Bound states of a tree with ten attractive vertices and four leads

The wires are AB, BC, FI, IK of length 1; AD, DE, DF, DG, FH, GJ, KL of length 2. Half-infinite leads start at G (two of them) and J (two of them). A continuous ψ has the energy ∫ψ′² + Σαψ(vertex)², with α = −2 at B, C and H; α = −1 at A, E, F, I, J, K and L; α = 0 at D and G. Count the levels λ = −κ² below the continuum, and bound them.

Bounds on λ and κ are rounded outwards (lower ones down, upper ones up), and for the supersolution κ coth κℓ is rounded down and κ/sinh κℓ up. Percentages and factors come from the printed bounds, and are rounded up.

For given vertex values, named after the vertices, the least energy is approached with ψ linear on the wires and nearly constant on the leads:

A²/2 − C² + 2D² − E²/2 + F² + G² − 3H²/2 + I² − J²/2 + K²/2 − L²/2 − 2AB − AD − 2BC − DE − DF − DG − FH − 2FI − GJ − 2IK − KL
= −(C + B)² + (B − A)² − (1/2)(A + D)² − (1/2)(E + D)² − (3/2)(H + F/3)² − (1/2)(J + G)² + (3/2)(G − D/3)² + (17/6)(D − 3F/17)² + (55/51)(F − 51I/55)² + (4/55)(I − 55K/4)² − (53/4)(K + 2L/53)² − (51/106)L².

With seven negative squares, there are exactly seven negative levels.

Cutting every wire at its midpoint lowers all levels, and forcing ψ = 0 at a vertex's neighbours raises the lowest. Either way, each attractive vertex is left at the centre of a star, whose κ solves one equation.

vertex | cut star | pinned star
A, K | κ[tanh(κ/2) + tanh(κ)] = 1, κ ≤ 0.888 | unbound: Σ1/ℓ = 3/2 ≥ 1
B | κ[2 tanh(κ/2)] = 2, κ ≤ 1.544 | unbound: Σ1/ℓ = 2 ≥ 2
C | κ[tanh(κ/2)] = 2, κ ≤ 2.4 | κ[coth(κ)] = 2, κ ≥ 1.91
E, L | κ[tanh(κ)] = 1, κ ≤ 1.2 | κ[coth(2κ)] = 1, κ ≥ 0.957
F | κ[tanh(κ/2) + 2 tanh(κ)] = 1, κ ≤ 0.67 | unbound: Σ1/ℓ = 2 ≥ 1
H | κ[tanh(κ)] = 2, κ ≤ 2.066 | κ[coth(2κ)] = 2, κ ≥ 1.99
I | κ[2 tanh(κ/2)] = 1, κ ≤ 1.044 | unbound: Σ1/ℓ = 2 ≥ 1
J | κ[2 + tanh(κ)] = 1, κ ≤ 0.418 | κ[2 + coth(2κ)] = 1, κ ≥ 0.232

So −5.76 ≤ λ₁ ≤ −3.96.

For given vertex values, the least energy plus κ²∫ψ² is a quadratic form. Its matrix Q has the diagonal α + κ×(leads) + Σκ coth κℓ and the off-diagonals −κ/sinh κℓ. At κ = 2.07, (κ coth κℓ, κ/sinh κℓ) is (2.136, 0.531) for ℓ = 1; (2.071, 0.066) for ℓ = 2. Rounded down and applied to (1, 5, 20, 1, 1, 1, 1, 1, 1, 1, 1, 1), Q gives

A: 3.207×1 − 0.531×5 − 0.066×1 = 0.486
B: 2.272×5 − 0.531×(1 + 20) = 0.209
C: 0.136×20 − 0.531×5 = 0.065
D: 8.284×1 − 0.066×(1 + 1 + 1 + 1) = 8.02
E: 1.071×1 − 0.066×1 = 1.005
F: 5.278×1 − 0.066×(1 + 1) − 0.531×1 = 4.615
G: 8.282×1 − 0.066×(1 + 1) = 8.15
H: 0.071×1 − 0.066×1 = 0.005
I: 3.272×1 − 0.531×(1 + 1) = 2.21
J: 5.211×1 − 0.066×1 = 5.145
K: 3.207×1 − 0.531×1 − 0.066×1 = 2.61
L: 1.071×1 − 0.066×1 = 1.005

Such a positive vector with no negative row (a supersolution) makes Q positive semidefinite, so λ₁ ≥ −4.2849. In general Q has one negative pivot for each level below −κ². Take the pivots from A to L.

At κ = 2.064 they are 3.20, 2.17, 0.0012, 8.25, 1.06, 5.26, 8.26, 0.064, 3.21, 5.19, 3.11, 1.06, and at 2.062 the negative one is C's −0.0012, so −4.2601 ≤ λ₁ ≤ −4.2518.
At κ = 2 they are 3.08, 2.05, −0.074, 8.00, 1.00, 5.08, 8.00, 0.00028, 2.87, 5.00, 2.97, 1.00, and at 1.999 the negative ones are C's −0.075 and H's −0.00071, so −4.0000 ≤ λ₂ ≤ −3.9960.
At κ = 1.044 they are 1.42, 0.182, −4.54, 4.24, 0.060, 2.47, 4.22, −0.951, 1.40, 2.15, 0.914, 0.0010, and at 1.043 the negative ones are C's −4.6, H's −0.95 and L's −0.00027, so −1.0900 ≤ λ₃ ≤ −1.0878.
At κ = 0.981 they are 1.32, 0.050, −15.4, 3.99, 0.00072, 1.78, 3.26, −1.03, 1.19, 1.96, 0.706, −0.092, and at 0.98 the negative ones are C's −16, E's −0.00022, H's −1.0 and L's −0.080, so −0.9624 ≤ λ₄ ≤ −0.9604.
At κ = 0.585 they are 0.821, −0.865, 0.145, 1.12, −0.434, 1.43, 2.49, −1.40, 0.649, 0.815, −0.555, 0.00056, and at 0.584 the negative ones are B's −0.87, E's −0.44, H's −1.4, K's −0.56 and L's −0.0033, so −0.3423 ≤ λ₅ ≤ −0.3410.
At κ = 0.553 they are 0.789, −0.946, 0.055, −1.67, −0.210, 1.63, 2.62, −1.42, 0.683, 0.730, −0.536, 0.0043, and at 0.552 the negative ones are B's −0.95, D's −1.9, E's −0.22, H's −1.4, K's −0.55 and L's −0.0056, so −0.3059 ≤ λ₆ ≤ −0.3047.
At κ = 0.292 they are 0.584, −1.61, −0.367, 2.89, −0.522, 1.07, 1.63, −1.65, 0.263, 0.0013, −5.72, −0.405, and at 0.291 the negative ones are B's −1.6, C's −0.37, E's −0.52, H's −1.7, J's −0.0015, K's −0.82 and L's −0.17, so −0.08527 ≤ λ₇ ≤ −0.08468.

Against those upper bounds, κ² of the deepest cut stars overstates the binding energies by at most 36%, 6.9%, a factor of 2.2, 50%, a factor of 4.3, a factor of 3.6 and a factor of 9.4, and the supersolution, with κ set just above the numerical ground state's, overstates the first by at most 0.78%.

With R the inverse of the zero-energy form's matrix, changing one α by −1/Rᵥᵥ makes that form singular, and a level passes through zero.

vertex | α | Rᵥᵥ | the count becomes
A | −1 | −28/17 | 6 for α ≥ −11/28 ≈ −0.393
B | −2 | −11/17 | 6 for α ≥ −5/11 ≈ −0.455
C | −2 | −28/17 | 6 for α ≥ −39/28 ≈ −1.39
D | 0 | 6/17 | 8 for α < −17/6 ≈ −2.83
E | −1 | −28/17 | 6 for α ≥ −11/28 ≈ −0.393
F | −1 | 0 | 7 for every α
G | 0 | 12/17 | 8 for α < −17/12 ≈ −1.42
H | −2 | −2/3 | 6 for α ≥ −1/2
I | −1 | −55/51 | 6 for α ≥ −4/55 ≈ −0.0727
J | −1 | −22/17 | 6 for α ≥ −5/22 ≈ −0.227
K | −1 | −4/51 | 6 for α ≥ 47/4
L | −1 | −106/51 | 6 for α ≥ −55/106 ≈ −0.519